Stark shift of trans-2,3-dimethyloxirane at 100 kV/cm

Treat trans-2,3-dimethyloxirane (SMILES C[C@@H]1O[C@H]1C) as a rigid rotor with principal axes a, b and c, ignoring nuclear spin. Its calculated dipole (B3LYP/def2-SVPD) is 2.05 D along the b axis. With no angular momentum about the field, a state is a function of the field's direction n = (x, y, z) in the frame (a, b, c). In GHz, with its rounded rotational constants, a coupling of 0.5034 per D·kV/cm and L = −i n×∇ on the unit sphere,

H = 12.3 L_x² + 3.39 L_y² + 3.05 L_z² − 103y.

Bound its lowest eigenvalue E, and how well 100 kV/cm orients the dipole. All claims are about this model, not about experiment.

Bounds, including derived ones and any figure marked "at least", are rounded outwards (lower ones down, upper ones up). Gaps and percentages come from the printed bounds.

The field term alone gives E ≥ −103. To use the kinetic energy, take Barta's bound E ≥ min Hψ/ψ with ψ = exp(k·n). The linear part of this local energy is (15.35k_y − 103)y, when k_x = k_z = 0, and the rest is −12.3(n×k)_x² − 3.39(n×k)_y² − 3.05(n×k)_z². Cancelling the linear part, with k ≈ (0, 6.71, 0), proves E ≥ −554, worse than before. The better choice k = (0, 1.9, 0) has

Hψ/ψ ≈ −73.835y − 11.011x² − 44.403z².

Add 44.41(x² + y² + z² − 1), which is zero, and complete the squares:

33.4x² + 44.41(y − 0.8313)² + 0.007z² − 75.099.

Done in exact fractions, this gives E ≥ −75.10.

From above, k = (0, 2.6, 0) has |⟨n⟩| = coth 2|k| − 1/(2|k|) = 0.80775, with |k| = 2.6000, and energy (0.80775/2.6000)(7.675·2.6² − 103·2.6). Hence E ≤ −67.0.

For a convergent ladder, keep the spherical harmonics up to J, and within the rest replace the field term by its minimum, −103. That lowers H and leaves only shell J + 1 coupled; higher shells lie above 3.05(J + 2)(J + 3) − 103. At J = 0 the coupled levels solve E = −103²/[3(−87.7 − E)], the rest of shell 1 lies at −96.6 and −87.3, and the bound is the least of all these.

J | lower | Ritz (upper) | gap/|E| | time
0 | −118 | 0 | 173% | 5 ms
1 | −102 | −52 | 73% | 5 ms
2 | −84 | −65 | 28% | 6 ms
3 | −70.2 | −67.7 | 3.7% | 6 ms
4 | −68.36 | −68.22 | 0.21% | 8 ms
5 | −68.2759 | −68.2692 | 0.0098% | 9 ms
6 | −68.27283 | −68.27257 | 0.00038% | 10 ms
7 | −68.272735 | −68.272727 | 1.2×10⁻⁵% | 10 ms
8 | −68.272733 | −68.272732 | 1.5×10⁻⁶% | 20 ms

So the exponentials miss E by 10% from below and 1.9% from above, and the ladder passes them at J = 3 and J = 3. Second-order perturbation theory, −(103²/15.35)/3 = −230, is too low by at least 160. Harmonic libration about the field, with quanta 25.07 and 50.34, gives half their sum less 103, or −65.3, too high by at least 2.9.

E is concave in the field, and its slope against the relative field is −103⟨cos⟩, for the angle between dipole and field. At 99 and 101 kV/cm it is at least −67.43263 and −69.1138, against at most −68.27273 midway. So (−67.43263 + 68.27273)/0.01 ≤ 103⟨cos⟩ ≤ (−68.27273 + 69.1138)/0.01, and for trans-2,3-dimethyloxirane ⟨cos⟩ lies in [0.81563, 0.81658]. The next eigenvalue of this H, 6.44 above E without a field, lies in [−44.55227, −44.55226] by the last row's matrices, which is 23.7204 to 23.7205 above it.

Gaps and ratios use the printed bounds unless stated. Intermediate decimals and uncertified values are each rounded from full precision. The comparisons with E use the table's best bounds, which are tighter than the worked exponentials'.